Consistent marginals for the spin-½ Heisenberg chain with bond pattern J, J, J′, J′

Each cell n ∈ ℤ has spins aₙ, bₙ, cₙ and dₙ of length ½ (ħ = 1), and

H = Σₙ [aₙ·bₙ + bₙ·cₙ + 0.5 (cₙ·dₙ + dₙ·aₙ₊₁)].

Bound the ground-state energy per cell, e, by requiring a cluster's density matrix to look translation invariant.

Gaps and percentages come from the printed, rounded numbers.

On the consecutive sites a₁, b₁, c₁, d₁, a₂, b₂, c₂, d₂ (written a₁…d₂), sharing each term equally among its copies gives

K = (1/2) (a₁·b₁ + a₂·b₂ + b₁·c₁ + b₂·c₂ + d₁·a₂) + (1/4) (c₁·d₁ + c₂·d₂),

whose translates add up to H. The lowest sectors of K begin at −1.41201 for total spin 0 (14 multiplets), −1.353 for 1 (28) and −0.906 for 2 (20). So e ≥ −1.4121 (bounds are verified and rounded outwards). Averaged over translations, the true state has the same reduced density matrix (marginal) on a₁…d₁ and a₂…d₂, and minimizing ⟨K⟩ under that condition raises the bound to −1.3845. To see what matters, each row below requires one more operator to have the same mean on all its copies in the cluster. Each was picked for its gain and simplicity, from up to 13 tried at that step.

operator | copies' means in the previous optimal density matrix | e ≥ | part of the full gain so far
aₙ·bₙ | −0.58, −0.41 | −1.3991 | 47%
bₙ·cₙ | −0.50, −0.41 | −1.3845 | 100%

The multipliers of these conditions add terms that cancel between translates. Rounded, they give the certificate

K′ = a₂·b₂ + 0.1 b₁·c₁ + 0.9 b₂·c₂ + 0.25 c₁·d₁ + 0.25 c₂·d₂ + 0.5 d₁·a₂.

The cluster also holds a₁, which this operator leaves free but the sectors count. The lowest sectors of K′ begin at −1.38551 for total spin 0, −1.38551 for 1 and −1.245 for 2. So e ≥ −1.3856. The last row's −1.3845 uses the multipliers before rounding, in a separate certificate.

Matrix-product states of bond dimension χ give e ≤ −1.303 (χ = 2), −1.344 (χ = 4), −1.349 (χ = 8) and −1.350 (χ = 16 to 32). The best product state found has −0.750, so the correlation energy is about 0.600. The table's three lower bounds impose no condition, equal means for the terms of H, and equal marginals. The gap from the third to −1.350 is given relative to the correlation energy.

best cluster tried of each length | states | no condition | terms of H | marginals | gap | time
d₁…d₂ | 32 | −1.402 | −1.402 | −1.402 | 8.7% | 0.02 s
c₁…d₂ | 64 | −1.415 | −1.402 | −1.402 | 8.7% | 0.03 s
b₁…d₂ | 128 | −1.469 | −1.3845 | −1.3845 | 5.8% | 0.04 s
a₁…d₂ | 256 | −1.4121 | −1.3845 | −1.3845 | 5.8% | 0.1 s
d₁…d₃ | 512 | −1.3842 | −1.369 | −1.369 | 3.2% | 0.08 s
c₁…d₃ | 1024 | −1.392 | −1.369 | −1.369 | 3.2% | 0.2 s
a₁…c₃ | 2048 | −1.395 | −1.366 | −1.366 | 2.7% | 0.8 s
a₁…d₃ | 4096 | −1.387 | −1.366 | −1.366 | 2.7% | 4 s

Hence −1.366 ≤ e ≤ −1.350. The lower bound comes from the marginals on a₁…c₃, by a separate certificate that is not printed. On a₁…d₃, operators outside H add nothing to the digits of −1.366.

uncertified mean | optimum on 8 spins | on 12 | trial state
aₙ·bₙ | −0.482 | −0.479 | −0.478
bₙ·cₙ | −0.482 | −0.479 | −0.478
cₙ·dₙ | −0.421 | −0.406 | −0.394
dₙ·aₙ₊₁ | −0.421 | −0.406 | −0.395

The optimum has entropy under 0.01 bits on a₁…d₂ but 1.33 on a₁…d₁, a drop that no translation-invariant state can have. On a₁…d₃ the drop is 1.4 bits.

With coefficient g on O = cₙ·dₙ + dₙ·aₙ₊₁, equal marginals within a₁…c₃ and freshly optimized trial states with χ ≤ 16 give:

g | e ≥ | e ≤ | product state | gap | ⟨O⟩ at the optimum | in the trial state
0.25 | −1.1711 | −1.1630 | −0.6250 | 1.5% | −0.737 | −0.707
0.5 | −1.366 | −1.350 | −0.750 | 2.7% | −0.813 | −0.789
0.75 | −1.576 | −1.555 | −0.875 | 3.1% | −0.864 | −0.847
1 | −1.796 | −1.772 | −1.000 | 3.1% | −0.898 | −0.886
1.5 | −2.256 | −2.228 | −1.250 | 2.9% | −0.938 | −0.932